The best shape of cluster for the periodic Anderson model on the tetragonal lattice of chains at n = 2

Spin-½ electrons move on an infinite three-dimensional lattice. Each site i also has a second orbital, labelled i′. The bond vectors, in the lattice basis, are of two types:
  α (chains): (1,0,0), with t = 1
  β (between chains): (0,1,0), (0,0,1), with t = 0.8
Each site has six bonds.

  H = −Σ_bonds t T_ij + Σ_sites [U₂ d_i′ − v T_ii′],

with T_ij = Σ_σ (c†_iσ c_jσ + h.c.), n_i = n_i↑ + n_i↓ and d_i = n_i↑ n_i↓. Here U₂ = 6 and v = 0.75. There are n = 2 electrons per site, and e is the ground-state energy per site.

Which of these clusters of four sites gives the highest lower bound on e? Sites are named by position, so 100 is the site at (1,0,0).
  (a) 000 001 010 101
  (b) 010 100 110 200
  (c) 010 100 110 210
  (d) 000 001 100 101

Bounds are rounded outwards (lower ones down, upper ones up). Gaps come from the printed numbers.

Averaging a ground state over the lattice's symmetries keeps its energy and gives equivalent terms equal means. So if a cluster operator h has the same total coefficient, for each type of term, as one cell of H − μ Σ (n_i + n_i′), then e − 2μ = ⟨h⟩, which is at least the lowest level λ of h over all sectors of particle number and Sᶻ. Each bound has its own best μ, and a cluster's means refer to a mixture of the lowest states of h with the right density. A cell has one α bond and two β bonds, so with the sites numbered as listed, equal weights are:
cluster | bonds | shape | weight of a bond (α, β) | of a site
(a) | α 24, β 12 13 | path | 1, 1 | 1/4
(b) | α 13 24, β 23 | path | 1/2, 2 | 1/4
(c) | α 13 34, β 23 | star | 1/2, 2 | 1/4
(d) | α 13 24, β 12 34 | 4-ring | 1/2, 1 | 1/4

Upper bounds come from trial states. Uncorrelated sites, filled at random so as to minimize just the on-site terms, have energy about −1.1423. A Hartree–Fock state in a doubled cell (local spins up to 0.40 per orbital, hardly any net spin) gives e ≤ −2.0429. Separate rods holding 1/2 of the bonds, in matrix-product states of bond dimension 50, give e ≤ −1.7440. A gap is the distance from a lower bound to −2.0429, relative to the energy −1.1423 + 2.0429 = 0.9006 gained over the uncorrelated sites.

Each bound is at its best μ. N lists the particle numbers in one optimal mixture, with uncertified probabilities.
cluster | equal weights | optimized weights | gap | N | seconds
(a) | −4.0637 | −3.8229 | 198% | 8 (0.99), others (0.01) | 36
(b) | −4.1226 | −3.9043 | 207% | 8 | 11
(c) | −4.0864 | −3.6749 | 181% | 7 (0.32), 8 (0.50), 9 (0.01), 10 (0.16), others (0.01) | 49
(d) | −3.4012 | −3.4012 | 151% | 8 | 5

Cluster (d) is best either way. Here a cluster with more bonds always gives the better optimized bound. Reweighting helps (c) most, by 0.4115.

The weights of (b), at μ = 0.82, round to
  h = −0.02(T_11′ + T_44′)/2 − 0.73(T_22′ + T_33′)/2 − (T_13 + T_24)/2 − 1.6 T_23 + 0.03(d_1′ + d_4′)/2 + 5.97(d_2′ + d_3′)/2 − 0.2(n_1 + n_4)/2 − 0.62(n_2 + n_3)/2 − 0.01(n_1′ + n_4′)/2 − 0.81(n_2′ + n_3′)/2.
With 0, 1, 2, … electrons the lowest levels are about 0.00, −2.11, −4.22, −4.72, −5.11, −5.34, −5.531, −5.539, −5.544, −5.538, −5.528, −5.507, −5.45, −4.15, −2.58, 0.04, 2.72. The proved minimum gives e ≥ −5.5445 + 0.82 × 2 = −3.9045. A separate certificate, not shown, has less rounded coefficients, and its own minimum over all particle numbers gives −3.9043.

The weights of (c), at μ = 0.46, round to
  h = −0.17 T_22′ − 0.58 T_33′ − (T_13 + T_34)/2 − 1.6 T_23 + 1.86 d_2′ + 4.14 d_3′ − 0.16 n_2 − 0.3 n_3 − 0.35 n_2′ − 0.11 n_3′.
The levels are about 0.00, −2.07, −4.13, −4.50, −4.581, −4.595, −4.595, −4.595, −4.595, −4.595, −4.595, −4.595, −4.595, −3.28, −1.76, 0.04, 4.16. The proved minimum gives e ≥ −4.5950 + 0.46 × 2 = −3.6750. A separate certificate with less rounded coefficients gives −3.6749.

For (d) the weights, at μ = 0.59, round to
  h = −0.75(T_11′ + T_22′ + T_33′ + T_44′)/4 − (T_13 + T_24)/2 − 1.6(T_12 + T_34)/2 + 6(d_1′ + d_2′ + d_3′ + d_4′)/4 − 0.59(n_1 + n_2 + n_3 + n_4)/4 − 0.59(n_1′ + n_2′ + n_3′ + n_4′)/4.
The levels are about 0.00, −1.47, −2.95, −3.48, −4.02, −4.24, −4.43, −4.52, −4.581, −4.43, −4.17, −3.14, −1.98, −0.62, 0.73, 2.17, 3.64. The proved minimum gives e ≥ −4.5812 + 0.59 × 2 = −3.4012.

The gap 1.3583 of (d) splits among the terms of H by the difference of their uncertified means:
term | coefficient per site | mean in the bound | in the best trial state | part of the gap
T_ii′ | −0.75 | 0.5757 | 0.7061 | −0.098
T_ij on α bonds | −1 | 0.2297 | 0.7051 | −0.475
T_ij on β bonds | −1.6 | 1.7357 | 0.5397 | 1.914
d_i′ | 6 | 0.0063 | 0.0092 | 0.017

Two shapes can share H, each adding its own λ. Pairing (d) with (c) gains nothing at this precision. No other pair was tried.

Result: −3.4012 ≤ e ≤ −2.0429, a gap of 151%. The lower bound comes from cluster (d), as worked above.

With U₂ set to zero, the optimized bounds become (a) −3.9712, (b) −4.0608, (c) −3.8066 and (d) −3.6665, so the lead is unchanged.